Josephson array at offset charge 1/2 on the breathing pyrochlore lattice: moment bootstrap

On the infinite breathing pyrochlore lattice (up and down tetrahedra share corners), each site has a phase θ and an integer charge n = −i∂/∂θ. A site has 3 up bonds and 3 down bonds. With ν = n − 1/2 and θ_ij = θ_i − θ_j,
H = ½ Σ ν_i² − (1/3) Σ_up cos θ_ij − (1/12) Σ_down cos θ_ij.
Bound the ground-state energy per site, e.

Bounds and proved ranges are rounded outwards (lower ends down, upper ends up). Gaps come from the rounded bounds.

A first lower bound is an uncertainty relation. Let C + iS = (1/3) Σ_up exp i(θ − θ_j) + (1/12) Σ_down exp i(θ − θ_j) around a site, so that C² + S² ≤ 25/16. For A = ν − i(1/2)S, A†A ≥ 0 reads ν² ≥ ½C − ¼S². A site's energy is at least ½ν² − ½C ≥ (1/8)C² − ¼C − 25/128, so e ≥ −41/128. Using instead ν² ≥ 1/4 and C ≤ 5/4 gives −1/2.

Trial states give the upper bounds −0.1293 from a mean-field product with ⟨n⟩ = 0.50 and |⟨exp iθ⟩| = 0.73; −0.1492 from a product of clusters of 4 sites.

The bootstrap works with the moments of a large periodic lattice's ground state, which stays a ground state when averaged over the space group, complex conjugation, the global phase and (θ, ν) → (−θ, −ν). Let 1 be a neighbour of site 0 across an up bond and 2 be a neighbour across a down bond, with a prime for another such neighbour, and average over the choices. Products are Weyl-ordered. Then
e = ½⟨ν²⟩ − ½⟨cos(θ₀ − θ₁)⟩ − (1/8)⟨cos(θ₀ − θ₂)⟩.
Minimizing this under constraints that the ground state obeys gives a lower bound. For any operators O, the matrix ⟨O†O′⟩ is positive (positivity), and ⟨[H, O]⟩ = 0 (stationarity). As no O can lower the energy, the matrix G(O, O′) = ½⟨O†[H, O′] + O′†[H, O]⟩ is positive too (stability). For example,
⟨[H, ν₀ exp i(θ₀ − θ₁)]⟩ = −1/6 − (1/3)⟨cos(θ₁ − θ₁′)⟩ − (1/8)⟨cos(θ₁ − θ₂)⟩ − ⟨ν₀ν₁ cos(θ₀ − θ₁)⟩ + ⟨ν₀² cos(θ₀ − θ₁)⟩ + (1/6)⟨cos(2θ₀ − 2θ₁)⟩ + (1/3)⟨cos(2θ₀ − θ₁ − θ₁′)⟩ + (1/8)⟨cos(2θ₀ − θ₁ − θ₂)⟩ = 0
⟨[H, ν₀ exp i(θ₀ − θ₂)]⟩ = −1/24 − ½⟨cos(θ₁ − θ₂)⟩ − (1/12)⟨cos(θ₂ − θ₂′)⟩ − ⟨ν₀ν₂ cos(θ₀ − θ₂)⟩ + ⟨ν₀² cos(θ₀ − θ₂)⟩ + (1/24)⟨cos(2θ₀ − 2θ₂)⟩ + ½⟨cos(2θ₀ − θ₁ − θ₂)⟩ + (1/12)⟨cos(2θ₀ − θ₂ − θ₂′)⟩ = 0
G(ν, ν) = ½⟨cos(θ₀ − θ₁)⟩ + (1/8)⟨cos(θ₀ − θ₂)⟩
G(exp(iθ), exp(iθ)) = 1/2
G(ν exp(iθ), ν exp(iθ)) = 1/8 + (3/2)⟨ν²⟩ + ½⟨cos(θ₀ − θ₁)⟩ + (1/8)⟨cos(θ₀ − θ₂)⟩
G(exp(iθ), ν exp(iθ)) = 1/4 + ⟨ν²⟩

The first rung is positivity for the operators 1, ν₀, and ν_j and exp ±iθ_0j for the 6 neighbours j of site 0. Later rungs add stationarity and stability, which grow with the moments in use, and these groups of operators (not counting any that the first rung has):
phases (25 operators): exp iθ within two steps
far (66 operators): ν and exp iθ_ij on bonds with an end within one step
two-step (66 operators): exp iθ_ik for two-step paths ijk that contain site 0
doubles (12 operators): exp 2iθ_ij on bonds at site 0
kicks (38 operators): exp iθ_i times 1, ν_i, ν_j or exp iθ_ij on the same bonds
currents (24 operators): ν_i exp ±iθ_ij there
integers: ⟨O†N(N − 1)O′⟩ is positive for phase factors O, as N = n₀ or n₀ + n_j is a whole number
Each dual certificate is checked in interval arithmetic. Its residual is controlled by a priori bounds from ⟨ν²⟩ ≤ 1.6, which holds because e is at most the energy of n = 0.

Each row keeps the earlier constraints. Where there was a choice, the first column shows the gap that each candidate would leave, and the best was taken. Gaps to −0.1492 are relative to the best trial state's gain over the state n = 0, which is 1/8 + 0.1492 = 0.2742.
gap if added | added | moments | largest matrix | e ≥ | gap | seconds (other candidates excluded)
– | first rung | 15 | 20 | −0.2380 | 32% | 0.02
phases 32%, far 30%, two-step 28%, doubles 22%, kicks 16%, currents 17%, integers 32%, stationarity 32%, stability 32% | kicks | 53 | 38 | −0.1941 | 16% | 0.04
phases 16%, far 16%, two-step 16%, doubles 16%, currents 16%, integers 16%, stationarity 16%, stability 16% | far | 143 | 86 | −0.1918 | 16% | 0.2
phases 15%, two-step 15%, doubles 15%, currents 14%, integers 15%, stationarity 15%, stability 15% | currents | 187 | 110 | −0.1887 | 14% | 0.2
phases 14%, two-step 13%, doubles 12%, integers 10%, stationarity 13%, stability 11% | integers | 427 | 110 | −0.1769 | 10% | 0.4
phases 10%, two-step 9.0%, doubles 9.1%, stationarity 9.3%, stability 9.3% | two-step | 932 | 164 | −0.1740 | 9.0% | 1
phases 9.0%, doubles 8.2%, stationarity 8.5%, stability 8.8% | doubles | 1014 | 176 | −0.1717 | 8.2% | 2
phases 8.2%, stationarity 7.9%, stability 7.9% | stationarity | 1014 | 176 | −0.1709 | 7.9% | 2
phases 7.9%, stability 7.6% | stability | 1648 | 176 | −0.1700 | 7.6% | 9
– | phases | 1734 | 176 | −0.1700 | 7.6% | 14
The last rung has 139 stationarity equations. Its gap is 11% without currents, 9.3% without integers, 8.7% without far, 8.2% without doubles, 7.9% without stationarity, 7.9% without stability, 7.9% without two-step and still 7.6% without phases or without kicks.

Some optimal moments of the first and last rungs follow. They are uncertified, and quantities at an optimum use their unrounded values. Extremizing a moment on the last rung, with the energy held below the best trial state's, proves a range for it. A dash marks a first-rung moment that isn't in e, or a range that wasn't calculated.
moment | first rung | last rung | proved range
⟨ν²⟩ | 0.26 | 0.39 | 0.34 to 0.48
⟨cos(θ₀ − θ₁)⟩ | 0.60 | 0.60 | 0.52 to 0.64
⟨cos(θ₀ − θ₂)⟩ | 0.57 | 0.51 | 0.25 to 0.59
⟨ν₀ν₁⟩ | – | −0.079 | –
⟨cos(2θ₀ − 2θ₁)⟩ | – | 0.128 | –
At the last optimum, G(exp(iθ), ν exp(iθ))² ≤ G(exp(iθ), exp(iθ)) G(ν exp(iθ), ν exp(iθ)) reads 0.637² ≤ 0.500 × 1.07. In all, −0.1700 ≤ e ≤ −0.1492. Fitted to the last rung's moments, the operator A ≈ ν₀ − 0.31i Σ_up sin θ_0j − 0.16i Σ_down sin θ_0j + 0.054i Σ_up sin 2θ_0j + 0.046i Σ_down sin 2θ_0j has ⟨A†A⟩ = 0.016 before rounding, against 0.39 for its first term alone, so its square is a nearly tight constraint.

With kicks, far, currents, integers and two-step added, at other Josephson couplings:
factor | e ≥ | trial state's e | ⟨ν²⟩
1/4 | 0.0662 | 0.0740 | 0.249 to 0.306
1/2 | −0.006 | 0.010 | 0.25 to 0.39
2 | −0.580 | −0.555 | 0.42 to 0.80
4 | −1.515 | −1.478 | 0.65 to 1.22